Lower bounds from spin-reflection positivity for a 2×4 ladder in the extended Hubbard model

The eight sites have one orbital each, and the 10 bonds are 1–2–3–4, 5–6–7–8, 1–5, 2–6, 3–7 and 4–8. The Hamiltonian is H = −t Σ hᵢⱼ + U Σ nᵢ↑nᵢ↓ + V Σ (nᵢ − 1)(nⱼ − 1), where hᵢⱼ = Σσ (c†ᵢσ cⱼσ + h.c.) hops along a bond. Here t = 1, U = 6 and V = 2 on the bonds, so energies are in units of t.

E(M) is the lowest energy of this finite lattice model with eight electrons and Sᶻ = M, that is, with total spin at least M. We certify these energies and the spin gap.

Bounds are rounded outwards (lower ones down, upper ones up), unless marked ≈. Differences and percentages come from the printed numbers, and errors marked < are rounded up.

Sites 1, 3, 6 and 8 form one sublattice, against four in the other, and we start from half the difference, M = 0. Exchange particles and holes for the down spins, with a sign on one sublattice. A state becomes a 70×70 matrix W, indexed by the occupations a of four up electrons and b of four down holes. H acts as L(W) = TW + WT + D∘W, where T is the spinless hopping, ∘ multiplies entries, and D(a, b) = ½Σᵢⱼ Vᵢⱼ(aᵢ − bᵢ)(aⱼ − bⱼ) with Vᵢᵢ = 6. Moving one electron from site 1 to 2 costs D = 6 − 2 = 4. The matrix V has no eigenvalue below 0.76, so the cross term −a·Vb is minus a Gram matrix.

Replacing a Hermitian W by |W| can't raise that term and changes no other, so some lowest state has W₀ ⪰ 0 (Lieb). If W ≻ 0 and L(W) ⪰ eW, then E(0) tr(W₀W) = tr(W₀L(W)) ≥ e tr(W₀W). This matrix form of Barta's bound needs only 70×70 factorizations for 4,900 amplitudes. The one-electron levels are ±2.618, ±1.618, ±0.618 and ±0.382. W = 1 has L(W) = 2T, so the lowest four give e ≈ 2×(−5.236) = −10.472. The best determinant found gives −4.13789 and a converged Lanczos vector −4.90528. Errors below are measured from the latter, as shares of the correlation energy between the two, 0.76739.

The matrix exp(−βT) is a projected spin-density-wave state, and multiplying its entries by exp(−gD), a Jastrow factor, keeps it positive. With tr W² = 1 and δ = 10⁻⁷ added to the diagonal, the largest e and the Rayleigh quotient bracket E(0) (a dash is below −100):

β | g = 0 | g = 0.05 | g = 0.1 | g = 0.2 | g = 0.3
0.3 | [−6.5, −4.13] | [−6.9, −3.7] | [−7.4, −3.3] | [−8.2, −2.5] | [−8.9, −1.8]
0.5 | [−16, −4.42] | [−6.5, −4.51] | [−6.2, −4.31] | [−7.3, −3.5] | [−8.1, −2.6]
0.7 | [−45, −4.05] | [−13.9, −4.57] | [−5.81, −4.64] | [−6.7, −4.10] | [−7.7, −3.2]
1.5 | [–, −2.5] | [−40, −3.8] | [−14.3, −4.54] | [−6.7, −4.71] | [−7.3, −4.05]
3 | [–, −1.7] | [−55, −3.2] | [−22, −4.11] | [−10.4, −4.61] | [−10.2, −4.22]
10 | [–, −1.5] | [–, −3.0] | [–, −3.92] | [–, −4.49] | [–, −4.19]

The best lower bound here, at β = 0.7 and g = 0.1, errs by 118%, and the best upper bound, at β = 1.5 and g = 0.2, by 25%. Lanczos vectors grown from W = 1 needn't be positive, so δ is tuned for their lower bounds.

steps | least eigenvalue of W | δ | E(0) ≥ | error | E(0) ≤ | error
4 | −0.007 | 0.1 | −6.42 | 197% | −4.485 | 55%
8 | −0.009 | 0.03 | −5.61 | 92% | −4.856 | 6.4%
12 | 0.003 | 0.01 | −5.27 | 48% | −4.9018 | 0.45%
16 | 0.002 | 0.003 | −5.07 | 21% | −4.90503 | 0.033%
24 | 0.002 | 10⁻⁴ | −4.9107 | 0.71% | −4.90528 | <0.002%

After 69 Lanczos steps, W's eigenvalues begin 0.713, 0.397, 0.215, 0.208 and 0.208. With δ = 10⁻⁷ it proves −4.90529 ≤ E(0) ≤ −4.90528, in 0.04 s. Other sectors go the same way.

M | size of W | free electrons | E(M) ≥ | E(M) ≤ | E(M) − E(M − 1)
0 | 70 | −10.472 | −4.9053 | −4.9052 | –
1 | 56 | −9.708 | −4.5407 | −4.5406 | [0.3645, 0.3647]
2 | 28 | −8.472 | −3.7884 | −3.7883 | [0.7522, 0.7524]
3 | 8 | −5.236 | −2.2989 | −2.2988 | [1.4894, 1.4896]
4 | 1 | 0.000 | 0.0000 | 0.0000 | [2.2988, 2.2989]

So the ground state is a singlet, and the lowest state of higher spin is 0.3645 to 0.3647 above it, against 0.764 for free electrons.